Hydrogen in a hard sphere with a cubic field and a rhombic field

In atomic units and without spin, H = ½p² − 1/r − 0.002(x⁴ + y⁴ + z⁴ − 3x²y² − 3y²z² − 3z²x²) + 0.02(x² − y²) in the continuum ball r < 4, with ψ = 0 at its wall. Enclose E, the lowest level with L_z ≡ 1 mod 2, even parity in y and odd parity in z. Levels are counted within that sector.

Bounds are rounded outwards (lower ones and floors down, upper ones up). Gaps come from the printed numbers.

Split off U = −0.002(x⁴ + y⁴ + z⁴ − 3x²y² − 3y²z² − 3z²x²) + 0.02(x² − y²), which is at least −0.512 − 0.32 = −0.832 in the ball. The rest separates, and local energies bound its first levels:
level | orbital (m) | at least | with U = −0.832
1 | 3d (1) | 0.6213 | −0.2107
2 | 5g (1) | 1.7299 | 0.8979
3 | 5g (3) | 1.7299 | 0.8979
4 | 4d (1) | 2.0684 | 1.2364
5 | 7i (1) | 3.1156 | 2.2836

Try f = r²(4 − r)Y(2, 1), where Y(ℓ, m) are normalized spherical harmonics with Condon–Shortley signs, taken real and going as cos mφ.
  (x⁴ + y⁴ + z⁴ − 3x²y² − 3y²z² − 3z²x²)Y(2, 1) = r⁴[−(4/21)Y(2, 1) + (5√42/231)Y(4, 3) + (5√6/231)Y(4, 1) + (5√30030/6006)Y(6, 5) − (0.033693)Y(6, 3) + (5√455/429)Y(6, 1)], and ⟨r⁴⟩ = 10752/143.
  (x² − y²)Y(2, 1) = r²[(2/7)Y(2, 1) + (√42/21)Y(4, 3) − (√6/21)Y(4, 1)], and ⟨r²⟩ = 448/55.
With ⟨½p²⟩ = 9/8 and ⟨1/r⟩ = 3/8, ⟨H⟩ ≈ 1.125 − 0.375 + 0.028643 + 64/1375, so E ≤ 0.8252, and the variance is 0.6180. Temple's bound E ≥ ⟨H⟩ − variance/(ρ − ⟨H⟩) needs a floor ρ under level 2 but above ⟨H⟩, and 0.8979 is one.

To raise it, replace U by sU − 0.832(1 − s), so that every level rises with s. A floor ρ for one level then stays valid at larger s. There, each negative root of (H − ρ)v = μ(H − ρ)²v in a basis gives a floor ρ + 1/μ for one of the levels below (Lehmann). With 168 polynomials, and each s chosen beforehand from their Ritz values:
s | floor used | new floors, from level 1 | seconds, given the matrices
1 | 2.2836 for level 5 | 0.6765, 1.7382, 1.7732, 2.1221 | 0.009
With ρ = 1.7382 as the floor for level 2, the single function f gives E ≥ 0.82519 − 0.6180/0.9130 ≥ 0.14. Two orthogonal functions, each normalized, do better:
function | row of H | row of H² | coefficient
r²(4 − r)Y(2, 1) | 0.8252, 0.5322 | 1.2989, 3.3311 | 30
r²(4 − r)(r − 14/5)Y(2, 1) | 0.5322, 2.6227 | 3.3311, 13.9223 | −7
That mixture has ⟨H⟩ ≈ 647.6683/949 ≈ 0.6825, ⟨H²⟩ ≈ 452.1407/949 ≈ 0.4764 and variance 0.0106, so 0.672 ≤ E ≤ 0.683.

Lehmann's lower bound is Temple's for the best mixture. Here it and Ritz's upper bound use polynomials in r, x, y and z that vanish at the wall, and Δ ≈ 1.06 is the distance to level 2.
degree | functions | Lehmann from 0.8979 | Lehmann from 1.7382 | Ritz | gap/Δ | seconds, given the matrices
3 | 1 | −7.7 | 0.14 | 0.83 | 0.65 | 0.003
4 | 2 | 0.635 | 0.6723 | 0.6795 | 0.0068 | 0.003
5 | 5 | 0.658 | 0.6744 | 0.6779 | 0.0033 | 0.005
6 | 8 | 0.6696 | 0.6757 | 0.6772 | 0.0014 | 0.003
7 | 14 | 0.6723 | 0.67599 | 0.67673 | 7.0e-4 | 0.003
9 | 30 | 0.676538 | 0.6765608 | 0.6765660 | 4.9e-6 | 0.004
11 | 55 | 0.6765623 | 0.67656475 | 0.67656535 | 5.7e-7 | 0.005

The best function has ⟨x⁴ + y⁴ + z⁴ − 3x²y² − 3y²z² − 3z²x²⟩ ≈ −9.28 (f has −14.3) and ⟨x² − y²⟩ ≈ 1.71 (f has 2.33), and its largest weights are 0.9986 on Y(2, 1), 6.2e-4 on Y(4, 3), 4.5e-4 on Y(4, 1), 1.8e-4 on Y(6, 1) and 6.4e-5 on Y(6, 5) (uncertified).

Scaling the applied fields:
factor | steps in s | level 2's floor before | after | lower | upper
0.1 | 0 | 1.6467 | 1.6467 | 0.627091 | 0.627092
0.3 | 1 | 1.4803 | 1.7334 | 0.638419 | 0.638420
0.7 | 1 | 1.1475 | 1.7367 | 0.660503 | 0.660504
1 | 1 | 0.8979 | 1.7382 | 0.676564 | 0.676566
1.3 | 2 | 0.6483 | 1.7387 | 0.692196 | 0.692197